Weighted cluster bounds for the Hubbard model on a chain with 7-rings and five sites per cell at n = 1

Spin-½ electrons move on an infinite one-dimensional lattice with sites A, B, C, D and E in each cell. Each cell's bonds, with the far end's cell offset in brackets, are of four types:
  α: A–B, C–E
  β: A–C
  γ: C–D, A–D(1)
  δ: E–B(1)
Coordination numbers are 3 for A and C, and 2 for B, D and E.

  H = −Σ_bonds t T_ij + Σ_sites U d_i,

with T_ij = Σ_σ (c†_iσ c_jσ + h.c.), n_i = n_i↑ + n_i↓ and d_i = n_i↑ n_i↓. Here t = 1 and U = 8. There is n = 1 electron per site, and e is the ground-state energy per site. How well do clusters of 2 to 7 sites, and stars, bound e from below?

Bounds are rounded outwards (lower ones down, upper ones up), and levels are rounded down unless marked “about”. Unless stated otherwise, gaps and percentages come from the printed numbers.

Single bonds. Sharing each site's terms equally among its bonds writes H − μ Σ n_i, with μ = 4, as a sum of two-site operators h.
  α, 2 per cell (1 = A, 2 = B): h = −T_12 + (8/3) d_1 + 4 d_2 − (4/3) n_1 − 2 n_2. With N = 0 to 4 electrons the lowest levels are 0, −5/3 − (1/3)√10 ≥ −2.7208, −5/3 − (1/3)√61 ≥ −4.2701, −5/3 − (1/3)√10 ≥ −2.7208 and 0.
  β, 1 per cell (1 = A, 2 = C): h = −T_12 + (8/3)(d_1 + d_2) − (4/3)(n_1 + n_2). The levels are 0, −7/3, −4/3 − (2/3)√13 ≥ −3.7371, −7/3 and 0.
  γ, 2 per cell (1 = C, 2 = D): the same h as α.
  δ, 1 per cell (1 = E, 2 = B): h = −T_12 + 4(d_1 + d_2) − 2(n_1 + n_2). The levels are 0, −3, −2 − 2√2 ≥ −4.8285, −3 and 0.
A cell has ⟨Σ n_i⟩ = 5, so e ≥ [2 × (−4.2701) − 3.7371 + 2 × (−4.2701) − 4.8285 + 4 × 5]/5 = −1.1292.

Stars. Give each site its own terms, with μ = 4, and half of each of its bonds. Its neighbours then enter through a single orbital 2, with hopping ½√(Σt²).
  A and C: Σt² = 3 × 1², so h = −√0.75 T_12 + 8 d_1 − 4 n_1, with lowest levels 0, −2 − 0.5√19 ≥ −4.1795, −2 − √7 ≥ −4.6458, −2 − 0.5√19 ≥ −4.1795 and 0 for N = 0 to 4.
  B and E: Σt² = 2 × 1², so h = −√0.5 T_12 + 8 d_1 − 4 n_1, with lowest levels 0, −2 − 1.5√2 ≥ −4.1214, −2 − √6 ≥ −4.4495, −2 − 1.5√2 ≥ −4.1214 and 0 for N = 0 to 4.
  D: Σt² = 2 × 1², so h = −√0.5 T_12 + 8 d_1 − 4 n_1, with lowest levels 0, −2 − 1.5√2 ≥ −4.1214, −2 − √6 ≥ −4.4495, −2 − 1.5√2 ≥ −4.1214 and 0 for N = 0 to 4.
So e ≥ [2 × (−4.6458) + 2 × (−4.4495) − 4.4495 + 4 × 5]/5 ≥ −0.5281.

Upper bounds come from trial states. Uncorrelated sites, filled at random so as to minimize just the on-site terms, have energy 0. A Hartree–Fock state in a doubled cell (local spins up to 0.47, hardly any net spin) gives e ≤ −0.2704. Matrix-product states of bond dimension 16, 40 and 100 give e ≤ −0.3390, −0.3574 and −0.3598. A gap is the distance from a lower bound to −0.3598, relative to the energy 0.3598 gained over the uncorrelated sites.

Anderson's clusters. Averaging a ground state over the lattice's symmetries keeps its energy and gives equivalent terms equal means. The equivalent sites are A ~ C and B ~ E. So if a cluster operator h has the same total coefficient, for each type of term, as one cell of H − μ Σ n_i, then 5e − 5μ = ⟨h⟩, which is at least the lowest level λ of h over all sectors of particle number and Sᶻ. Each bound has its own best μ, and a cluster's means refer to a mixture of the lowest states of h with the right density. Several clusters (I, II, …) may share h, and then their λ add. In equal sharing, each of them counts once for every symmetric copy that it has per cell. The table gives the lower bound on e when each total is shared equally, and when the shares are optimized. Sites are named by position, so B1 is site B of cell 1.
row | sites | shape | bonds | largest sector | equal weights | optimized | gap | seconds
(a) | A0 B0 C0; A0 C0 D0; C0 E0 B1 | path; path; path | 1α 1β; 1β 1γ; 1α 1δ | 9 | −0.8252 | −0.6520 | 81% | 0.3
(b) | C0 E0 B1; A0 C0 D0; A0 C1 D1 | path; path; path | 1α 1δ; 1β 1γ; 2γ | 9 | −0.7746 | −0.6188 | 72% | 0.3
(c) | A0 B0 C0 D1; A0 C0 E0 B1; A0 C0 C1 D1 | star; path; path | 1α 1β 1γ; 1α 1β 1δ; 1β 2γ | 36 | −0.6497 | −0.4807 | 34% | 0.8
(d) | A0 B0 C0 D1; C0 E0 A1 B1; A0 B0 C1 D1 | star; path; path | 1α 1β 1γ; 2α 1δ; 1α 2γ | 36 | −0.6851 | −0.4701 | 31% | 0.6
(e) | A0 C0 D0 E0 B1; A0 C0 E0 C1 D1 | tree; path | 1α 1β 1γ 1δ; 1α 1β 2γ | 100 | −0.6162 | −0.4435 | 23% | 0.8
(f) | A0 C0 D0 E0 B1; A0 B0 C0 C1 D1 | tree; tree | 1α 1β 1γ 1δ; 1α 1β 2γ | 100 | −0.6008 | −0.4378 | 22% | 0.8
(g) | A0 A1 C1 D1 E1 B2 | tree | 1α 1β 2γ 1δ | 400 | −0.6049 | −0.4192 | 17% | 0.7
(h) | A0 B0 C0 E0 B1 C1 D1 | tree | 2α 1β 2γ 1δ | 1225 | −0.5397 | −0.4365 | 21% | 2
(i) | A0 A1 C1 D1 E1 A2 B2 | tree | 2α 1β 2γ 1δ | 1225 | −0.5405 | −0.4037 | 12% | 2
With equal weights (g) loses to some smaller cluster. Optimized, (c) with 4 sites beats every equal-weight row.

Number the sites as listed, from 1. Row (a) has bonds α 12, β 13 in I, β 12, γ 23 in II and α 12, δ 23 in III. Its optimized weights, at μ = 4, round to
  h on I = −0.04 T_12 − 0.02 T_13 + 0.25 d_1 + 0.1 d_2 − 0.13 n_1 − 0.05 n_2.
  h on II = −0.98 T_12 − 2 T_23 − 0.11 d_1 + 12.02 d_2 + 8 d_3 + 0.06 n_1 − 6.01 n_2 − 4 n_3.
  h on III = −1.96 T_12 − T_23 + 3.84 d_1 + 15.97 d_2 − 0.07 d_3 − 1.92 n_1 − 7.99 n_2 + 0.04 n_3.
With 0, 1, 2, … electrons the lowest levels are about 0.00, −0.15, −0.215, −0.216, −0.215, −0.15, −0.01 on I; 0.00, −7.34, −11.590, −11.583, −11.580, −7.33, 0.01 on II; 0.00, −8.67, −11.464, −11.461, −11.454, −8.66, 0.00 on III. The proved minima give e ≥ [−0.2162 − 11.5899 − 11.4636 + 4 × 5]/5 ≥ −0.6540. A separate certificate, not shown, has less rounded coefficients, and its own minima over all particle numbers give −0.6520.

Row (b) has bonds α 12, δ 23 in I, β 12, γ 23 in II and γ 13 23 in III. Its optimized weights, at μ = 4, round to
  h on I = −2 T_12 − T_23 + 4.11 d_1 + 16.07 d_2 − 0.07 d_3 − 2.05 n_1 − 8.04 n_2 + 0.04 n_3.
  h on II = −T_12 − 1.12 T_23 − 0.26 d_1 + 11.42 d_2 + 2.65 d_3 + 0.14 n_1 − 5.7 n_2 − 1.31 n_3.
  h on III = −0.88(T_13 + T_23)/2 + 0.73(d_1 + d_2)/2 + 5.35 d_3 − 0.39(n_1 + n_2)/2 − 2.69 n_3.
The levels are about 0.00, −8.75, −11.669, −11.664, −11.659, −8.73, 0.01 on I; 0.00, −6.12, −7.912, −7.932, −7.891, −6.07, 0.07 on II; 0.00, −2.84, −3.36, −3.498, −3.39, −2.89, −0.08 on III. The proved minima give e ≥ [−11.6687 − 7.9319 − 3.4978 + 4 × 5]/5 ≥ −0.6197. A separate certificate with less rounded coefficients gives −0.6188.

Row (g) has bonds α 35, β 23, γ 14 34, δ 56. Its optimized weights, at μ = 4, round to
  h = −2 T_35 − T_23 − 0.42 T_14 − 1.58 T_34 − T_56 − 0.2 d_1 + 0.88 d_2 + 15.32 d_3 + 15.35 d_5 + 0.65 d_6 + 8 d_4 + 0.1 n_1 − 0.44 n_2 − 7.66 n_3 − 7.67 n_5 − 0.33 n_6 − 4 n_4.
The levels are about 0.00, −9.99, −17.23, −21.02, −21.64, −22.098, −22.096, −22.098, −21.64, −21.03, −17.23, −9.99, 0.00. The proved minimum gives e ≥ [−22.0979 + 4 × 5]/5 ≥ −0.4196. A separate certificate with less rounded coefficients gives −0.4192.

Row (i) has bonds α 35 67, β 23, γ 14 34, δ 57. In its certificate, at μ = 4, h is the sum over rows of the coefficient times the average of the operators.
operators | equal share | mean at equal shares (uncertified) | optimized coefficient, rounded
T_ij on α bonds, total −2:
  T_35 | 1/2 | 0.60 | −1.63
  T_67 | 1/2 | 0.98 | −0.37
T_ij on γ bonds, total −2:
  T_14 | 1/2 | 1.08 | −0.45
  T_34 | 1/2 | 0.49 | −1.55
d_i on A and C, total 16:
  d_1 | 1/4 | 0.05 | −0.02
  d_2 | 1/4 | 0.07 | 0.62
  d_3 | 1/4 | 0.10 | 15.46
  d_6 | 1/4 | 0.04 | −0.06
d_i on B and E, total 16:
  d_5 | 1/2 | 0.04 | 10.63
  d_7 | 1/2 | 0.05 | 5.37
n_i on A and C, total −8:
  n_1 | 1/4 | 1.00 | 0.01
  n_2 | 1/4 | 1.00 | −0.31
  n_3 | 1/4 | 1.00 | −7.73
  n_6 | 1/4 | 1.00 | 0.03
n_i on B and E, total −8:
  n_5 | 1/2 | 1.00 | −5.31
  n_7 | 1/2 | 1.00 | −2.69
The terms that leave no choice add −T_23 − T_57 + 8 d_4 − 4 n_4.
The levels are about 0.00, −9.06, −15.00, −18.80, −21.55, −21.93, −22.020, −22.018, −22.020, −21.93, −21.55, −18.81, −15.01, −9.06, 0.00. The proved minimum gives e ≥ [−22.0201 + 4 × 5]/5 ≥ −0.4041. A separate certificate with less rounded coefficients gives −0.4037. Equal weights let ⟨T_14⟩ exceed ⟨T_34⟩ by 0.59, and the optimum brings both to about 0.71.

Reweighting (i) gains 0.1368, or 76% of its gap at equal weights. By the unrounded bounds of separate runs, reweighting only T_ij gives 18% of that gain, only d_i gives 8% and only n_i gives under 1%. Reweighting all but T_ij gives 37%, all but d_i gives 18% and all but n_i gives 43%.

The gap 0.0439 of (i) splits among the terms of H by the difference of their uncertified means:
term | coefficient per site | mean in the bound | in the best trial state | part of the gap
T_ij on α bonds | −0.4 | 0.5509 | 0.5735 | −0.009
T_ij on β bonds | −0.2 | 0.6724 | 0.4132 | 0.052
T_ij on γ bonds | −0.4 | 0.7108 | 0.6017 | 0.044
T_ij on δ bonds | −0.2 | 0.7478 | 0.6483 | 0.020
d_i on A and C | 3.2 | 0.0564 | 0.0461 | −0.033
d_i on B and E | 3.2 | 0.0411 | 0.0365 | −0.015
d_i on D | 1.6 | 0.0457 | 0.0363 | −0.015

Result: −0.4037 ≤ e ≤ −0.3598, a gap of 12%. The lower bound comes from the separate certificate for row (i). The best mean-field energy found, −0.2704, is too high by 0.0894 to 0.1333.